Sharing out the kinetic energy in He₂H₃⁶⁺ as a piece of the face-centred cubic lattice

Nuclei 1–5, of charges 2, 1, 2, 1, 1, are fixed at (0,0,0), (1,0,1), (1,2,1), (2,1,1) and (3,2,1), in units of 0.6/√2. An electron in ℝ³, at distances r₁, …, r₅ from them, has H = −½Δ − 2/r₁ − 1/r₂ − 2/r₃ − 1/r₄ − 1/r₅ in atomic units. How well do fragments of fewer than 5 nuclei bound its ground energy E from below?

Bounds are rounded outwards (lower ones down, upper ones up). Gaps, and the percentages of them closed, come from the printed bounds.

The point group is C₁, and no two sites are equivalent. The distances are
site | to 1 | to 2 | to 3 | to 4 | to 5
1 | 0 | 0.6 | 1.04 | 1.04 | 1.59
2 | 0.6 | 0 | 0.849 | 0.6 | 1.2
3 | 1.04 | 0.849 | 0 | 0.6 | 0.849
4 | 1.04 | 0.6 | 0.6 | 0 | 0.6
5 | 1.59 | 1.2 | 0.849 | 0.6 | 0

If H is an average of Hamiltonians with charges on fewer sites, E is at least the average of their ground energies, since H's ground state is a trial state for each of these fragments. Single atoms do best with charge 7 each and the weights 2/7, 1/7, 2/7, 1/7 and 1/7, which gives E ≥ −24.5. For more sites, a search with linear programs picks weights, and charges in steps of 0.5. Beyond pairs it skips some sets of sites, favouring the most spread out. Pairs are certified in spheroidal coordinates, larger fragments by Birman–Schwinger.

With nearest-neighbour pairs:
−½Δ − 5/r₁ − 2.5/r₂ (sites 0.6 apart) ≥ −16.85, weight 2/5
−½Δ − 5/r₃ − 1.5/r₄ (sites 0.6 apart) ≥ −15.05, weight 1/5
−½Δ − 5/r₃ − 2/r₄ ≥ −15.94, weight 1/5
−½Δ − 1.5/r₄ − 5/r₅ (sites 0.6 apart) ≥ −15.05, weight 1/5
The charges add up: (2/5)(5) = 2 on {1}; (2/5)(2.5) = 1 on {2}; (1/5)(5) + (1/5)(5) = 2 on {3}; (1/5)(1.5) + (1/5)(2) + (1/5)(1.5) = 1 on {4}; (1/5)(5) = 1 on {5}. So E ≥ −(2/5)(16.85) − (1/5)(15.05) − (1/5)(15.94) − (1/5)(15.05) ≥ −15.95.

With all pairs:
−½Δ − 3.5/r₁ − 3.5/r₃ (sites 1.04 apart) ≥ −10.19, weight 2/7
−½Δ − 3.5/r₁ − 3.5/r₄ (sites 1.04 apart) ≥ −10.19, weight 2/7
−½Δ − 3.5/r₂ − 3.5/r₃ (sites 0.849 apart) ≥ −11.22, weight 1/7
−½Δ − 3.5/r₂ − 3.5/r₅ (sites 1.2 apart) ≥ −9.55, weight 1/7
−½Δ − 3.5/r₃ − 3.5/r₅ (sites 0.849 apart) ≥ −11.22, weight 1/7
The charges add up: (2/7)(3.5) + (2/7)(3.5) = 2 on {1}; (1/7)(3.5) + (1/7)(3.5) = 1 on {2}; (2/7)(3.5) + (1/7)(3.5) + (1/7)(3.5) = 2 on {3}; (2/7)(3.5) = 1 on {4}; (1/7)(3.5) + (1/7)(3.5) = 1 on {5}. So E ≥ −(2/7)(10.19) − (2/7)(10.19) − (1/7)(11.22) − (1/7)(9.55) − (1/7)(11.22) ≥ −10.40.

With triples:
−½Δ − 2/r₁ − 2/r₂ − 2.5/r₃ (sites 0.6, 1.04, 0.849 apart) ≥ −8.64, weight 112/839
−½Δ − 2/r₁ − 2/r₂ − 3/r₅ (sites 0.6, 1.59, 1.2 apart) ≥ −8.03, weight 55/839
−½Δ − 2.5/r₁ − 2/r₃ − 2/r₄ (sites 1.04, 1.04, 0.6 apart) ≥ −8.26, weight 132/839
−½Δ − 3/r₁ − 2/r₃ − 2.5/r₄ ≥ −10.08, weight 230/839
−½Δ − 3/r₁ − 2.5/r₃ − 2.5/r₅ (sites 1.04, 1.59, 0.849 apart) ≥ −9.53, weight 108/839
−½Δ − 2.5/r₂ − 2/r₃ − 2/r₅ (sites 0.849, 1.2, 0.849 apart) ≥ −7.96, weight 202/839
The charges add up: (112/839)(2) + (55/839)(2) + (132/839)(2.5) + (230/839)(3) + (108/839)(3) = 2 on {1}; (112/839)(2) + (55/839)(2) + (202/839)(2.5) = 1 on {2}; (112/839)(2.5) + (132/839)(2) + (230/839)(2) + (108/839)(2.5) + (202/839)(2) = 2 on {3}; (132/839)(2) + (230/839)(2.5) = 1 on {4}; (55/839)(3) + (108/839)(2.5) + (202/839)(2) = 1 on {5}. So E ≥ −(112/839)(8.64) − (55/839)(8.03) − (132/839)(8.26) − (230/839)(10.08) − (108/839)(9.53) − (202/839)(7.96) ≥ −8.89.

With quadruples:
−½Δ − 1.5/r₁ − 1/r₂ − 2/r₃ − 1.5/r₄ (sites 0.6, 1.04, 1.04, 0.849, 0.6, 0.6 apart) ≥ −7.56, weight 1/6
−½Δ − 2/r₁ − 1/r₂ − 2/r₃ − 1.5/r₄ ≥ −8.26, weight 1/3
−½Δ − 2/r₁ − 1.5/r₂ − 2/r₃ − 2.5/r₅ (sites 0.6, 1.04, 1.59, 0.849, 1.2, 0.849 apart) ≥ −9.34, weight 1/3
−½Δ − 2.5/r₁ − 2/r₃ − 1.5/r₄ − 1/r₅ (sites 1.04, 1.04, 1.59, 0.6, 0.849, 0.6 apart) ≥ −8.47, weight 1/6
The charges add up: (1/6)(1.5) + (1/3)(2) + (1/3)(2) + (1/6)(2.5) = 2 on {1}; (1/6)(1) + (1/3)(1) + (1/3)(1.5) = 1 on {2}; (1/6)(2) + (1/3)(2) + (1/3)(2) + (1/6)(2) = 2 on {3}; (1/6)(1.5) + (1/3)(1.5) + (1/6)(1.5) = 1 on {4}; (1/3)(2.5) + (1/6)(1) = 1 on {5}. So E ≥ −(1/6)(7.56) − (1/3)(8.26) − (1/3)(9.34) − (1/6)(8.47) ≥ −8.54.

All 5 nuclei together, with 8 Sturmian shells each, give −8.428 ≤ E ≤ −8.405 in 1.5 s. Gaps are measured from −8.405.
fragments | site sets tried | lower | gap/(−E) | previous gap closed | added time
atoms | 5 | −24.5 | 191% | – | –
nearest-neighbour pairs | 4 | −15.95 | 90% | 53% | 0.6 s
all pairs | 10 | −10.40 | 24% | 74% | 0.3 s
triples | 7 | −8.89 | 5.8% | 76% | 17 s
quadruples | 4 | −8.54 | 1.6% | 72% | 26 s
About 10% of the last gap is slack in the fragments' own floors, judging by uncertified energies.

By weight, the chosen pairs are 1.01 apart, against 0.897 over all 10 pairs. Searching again without one pair takes −10.40 to −11.03 for {1,3}, −10.70 for {1,4}, −10.44 for {2,3}, −10.44 for {3,5} and −10.40 for {2,5}. The pair bound lets each fragment choose its own state, with these uncertified moments:
state | ⟨−½Δ⟩ | ⟨1/r⟩ at 1 | ⟨1/r⟩ at 2 | ⟨1/r⟩ at 3 | ⟨1/r⟩ at 4 | ⟨1/r⟩ at 5
{1,3}, charges 3.5, 3.5 | 5.45 | 2.23 | – | 2.23 | – | –
{1,4}, charges 3.5, 3.5 | 5.45 | 2.23 | – | – | 2.23 | –
{2,3}, charges 3.5, 3.5 | 5.84 | – | 2.44 | 2.44 | – | –
{2,5}, charges 3.5, 3.5 | 5.35 | – | 2.13 | – | – | 2.13
{3,5}, charges 3.5, 3.5 | 5.84 | – | – | 2.44 | – | 2.44
all 5 | 3.0 | 1.44 | 1.70 | 1.94 | 1.82 | 1.13
On average they pay 5.55 of kinetic energy for 16.0 of attraction, where the real state pays 3.0 for 11.4.